Three different atoms in a one-dimensional trap

Atoms A, B and C of masses 4, 1 and 3 move on a continuous line, each in a harmonic trap with ħ = ω = 1. Pairs repel by gδ(x − x′), with g(AB) = 5, g(AC) = 3 and g(BC) = 5. E is the lowest level of even parity of the internal motion, without the centre of mass's ½.

Bounds are rounded outwards (lower ones down, upper ones up). Gaps come from the printed numbers.

In mass-scaled coordinates this is a plane oscillator, where a pair of reduced mass μ makes a δ line of strength γ = g√μ: 5√(4/5) = 4.4721 for AB, 3√(12/7) = 3.9279 for AC and 5√(3/4) = 4.3301 for BC. Each ordering fills a wedge of angle φ, with cos²φ = (4/5) × (12/7)/4² = 3/35 (72.976°) for BAC, cos²φ = (4/5) × (3/4)/1² = 3/5 (39.232°) for ABC and cos²φ = (12/7) × (3/4)/3² = 1/7 (67.792°) for ACB. Free levels are 1, 3, 3, 3, 5, 5, 5, 5, …, and hard cores on all three pairs give 1 + 180°/72.976° in BAC, so 1 ≤ E ≤ 3.467.

In the free state with (0, 0) quanta along and across AB, √π V = 4.4721 + 3.9279 + 4.3301 ≈ 12.730, so first order estimates 1 + 12.730/√π = 8.182, beyond even the hard-core value.

Weinstein weakens each line by letting it act on only n Hermite modes. With G their free resolvent, each negative eigenvalue of 1/γ + G(ε) is a level lifted above ε. Take ε = 2.36 and the mode exp(−x²/2), which leaves 1.86 for the motion across. On one line G = Γ(−0.68)/2Γ(−0.18) = 0.3239. Between lines √π G = Σⱼ C(2j, j) 4⁻ʲ cos²ʲφ/(2j + 1 − ε):
AB and AC: −1/1.36 + (3/70)/0.64 + (27/9800)/2.64 + 0.000197/4.64 + 1.48×10⁻⁵/6.64 + …, so the whole series gives G = −0.3765
AB and BC: −1/1.36 + (3/10)/0.64 + (27/200)/2.64 + (27/400)/4.64 + (567/16000)/6.64 + …, so G = −0.1080
AC and BC: −1/1.36 + (1/14)/0.64 + (3/392)/2.64 + (5/5488)/4.64 + 0.000114/6.64 + …, so G = −0.3501.
On AB, AC and BC, 1/γ + G = [[0.2236 + 0.3239, −0.3765, −0.1080], [−0.3765, 0.2546 + 0.3239, −0.3501], [−0.1080, −0.3501, 0.2309 + 0.3239]], with eigenvalues −0.0077, 0.659 and 1.03. Of one free level under 2.36, none can stay, so E ≥ 2.36. At 2.41, [[0.602, −0.359, −0.070], [−0.359, 0.633, −0.330], [−0.070, −0.330, 0.609]] lifts zero of one, too few.

Rayleigh–Ritz with polynomials in each wedge's polar coordinates gives upper bounds. Gaps are relative to the shift from 1, about 2.01.
n | trial functions | lower | upper | gap | time
1 | 7 | 2.36 | 3.32 | 48% | 0.12 s
2 | 19 | 2.970 | 3.020 | 2.5% | 0.13 s
4 | 61 | 3.0094 | 3.0147 | 0.26% | 0.15 s
8 | 127 | 3.0135 | 3.0147 | 0.060% | 0.21 s
16 | 271 | 3.01435 | 3.01465 | 0.015% | 0.51 s
32 | 433 | 3.014557 | 3.014641 | 0.0042% | 1.2 s
So 3.014557 ≤ E ≤ 3.014641. Eight modes give 2.357 without AB (whose trial ⟨V⟩ is 0.119), 2.118 without AC (whose trial ⟨V⟩ is 0.257) and 2.412 without BC (whose trial ⟨V⟩ is 0.079).

The same methods enclose the other low levels of this symmetry.
level | free | bounds (lower at n = 8) | all cores hard
second | 3 | [3.434468, 3.434492] | 1 + 180°/67.792° ≈ 3.655 in ACB
third | 3 | [4.77306, 4.77358] | 3 + 180°/72.976° ≈ 5.467 in BAC
fourth | 3 | [4.9219, 4.9256] | 1 + 180°/39.232° ≈ 5.588 in ABC
fifth | 5 | [5.408099, 5.408160] | 3 + 180°/67.792° ≈ 5.655 in ACB
sixth | 5 | [5.603490, 5.603515] | 1 + 360°/72.976° ≈ 5.933 in BAC

Scaling all couplings:
g(AB), g(AC), g(BC) | lower at n = 16 | upper
0.5, 0.3, 0.5 | 1.588504 | 1.588576
2.5, 1.5, 2.5 | 2.62139 | 2.62181
10, 6, 10 | 3.25136 | 3.25150
50, 30, 50 | 3.429533 | 3.429565